The saturation field of the Kondo lattice model on the Lieb lattice

Spin-½ electrons move on an infinite two-dimensional lattice with sites A, B and C in each cell. Each site i also has a localized spin ½, labelled i′. Each cell's bonds, with the far end's cell offset in brackets, are A–B, A–C, B–A(1,0), C–A(0,1). Coordination numbers are 4 for A, and 2 for B and C.

  H = −Σ_bonds t T_ij + Σ_sites J_K S_i·S_i′,

with T_ij = Σ_σ (c†_iσ c_jσ + h.c.) and S_i the spin at i. Here t = 1 and J_K = 2. There is n = 1 electron per site. A field adds −ω times the total Sᶻ. What is the least ω = ω_c at which the state with all spins up is a ground state?

Bounds are rounded outwards (lower ones down, upper ones up), and Lanczos's values of Δ up. Percentages come from the printed bounds.

A lower bound on ω_c. The polarized state cannot hop, and is an eigenstate of H with energy 0.5 per site. If one flipped spin changes H by Δ, a dilute gas of them wins for ω < −Δ. Apply 4 S⁻_A − S⁻_A′ − 2 S⁻_B − 2 S⁻_C, summed over the cells R with phase exp(ik·R) at k = (0, 0). Lanczos's recursion from this state has the diagonal elements −1.32, ≈−0.69237, ≈−1.2895, ≈−0.72545, ≈−1.2706 and squared couplings 12.4176, ≈7.8926, ≈6.1646, ≈11.914. Numbers marked ≈ are rounded from exact fractions, which the later steps use. Two vectors give Δ ≤ −4.5439, and further ones −5.5174, −5.8235 and −6.1330.
A larger basis has every configuration, up to translation, that H reaches in a few steps from a flip within one site. With 134 of them, the lowest Δ is about −6.298 at k = (0, 0), −6.117 at (0, π/2), −5.756 at (0, π), −6.130 at (π/3, π/3), −5.644 at (2π/3, 2π/3), −5.524 at (π, π/2) and −4.986 at (π, π). At k = (0, 0) the proved bounds are:
steps | configurations | ω_c is at least
1 | 14 | 4.6055
2 | 30 | 5.5400
3 | 54 | 5.8586
4 | 94 | 6.1613
6 | 194 | 6.3939
9 | 402 | 6.5252
12 | 710 | 6.5785
The flip can also fall apart. A hole at k = (0, 0) changes H by at most −3.3284, and a distant down electron at k = (0, 0) by at most −3.3284, so ω_c ≥ 6.6568, which is better.

An upper bound. Spread the terms of one cell of H − ωSᶻ over equivalent places in a cluster operator h. The whole is then a positive sum of symmetric copies of h, so if all spins up is lowest in each, it is an exact ground state. The table has the least ω for which this was proved, with each type of term's total shared equally and with the shares optimized. The equivalent sites are B ~ C. Sites are named by position, so B10 is site B of cell (1,0).
row | sites | bonds | equal weights | optimized | excess over 6.6568 | seconds
(a) | A00 B00 | 1 | 6.745 | 6.745 | 1.3% | <0.1
(b) | A00 B00 C00 | 2 | 6.724 | 6.724 | 1.0% | 0.1
(c) | A00 B00 A10 | 2 | 6.711 | 6.711 | 0.81% | <0.1
(d) | B01 C10 A11 B11 | 3 | 6.711 | 6.711 | 0.81% | 0.3
(e) | A00 B00 C00 A01 | 3 | 7.152 | 6.702 | 0.68% | 0.9

Row (a), with sites numbered from 1 as listed, has bonds 12. At ω = 6.75, take
  h = −4 T_12 + 2 S_1·S_1′ + 4 S_2·S_2′ − 6.75 Sᶻ_1 − 6.75 Sᶻ_1′ − 13.5 Sᶻ_2 − 13.5 Sᶻ_2′.
All spins up has −18.75. With Sᶻ lower by ½, 1, 3/2, … the lowest levels exceed that by about 0.06, 0.007, 6.32, 7.08, 15.63, 19.59, 30.24, 40.50. So ω_c ≤ 6.75. The table's 6.745 has a separate certificate, not shown, with less rounded coefficients.

Row (c) has bonds 12 23. At ω = 6.72, take
  h = −4(T_12 + T_23)/2 + 2(S_1·S_1′ + S_3·S_3′)/2 + 4 S_2·S_2′ − 6.72(Sᶻ_1 + Sᶻ_3)/2 − 6.72(Sᶻ_1′ + Sᶻ_3′)/2 − 13.44 Sᶻ_2 − 13.44 Sᶻ_2′.
All spins up has −18.66. The levels exceed that by about 0.03, 0.008, 1.37, 2.50, 4.82, 6.21, 8.47, 10.40, 17.45, 21.64, 31.45, 40.32. So ω_c ≤ 6.72. The table's 6.711 has a separate certificate.

Row (e) is best, and equal weights reach only 6.711. Result: 6.6568 ≤ ω_c ≤ 6.702. So no larger complex can lie more than 0.0452 per flip below the best of the trial states. The upper bound comes from row (e), by a separate certificate that is not shown.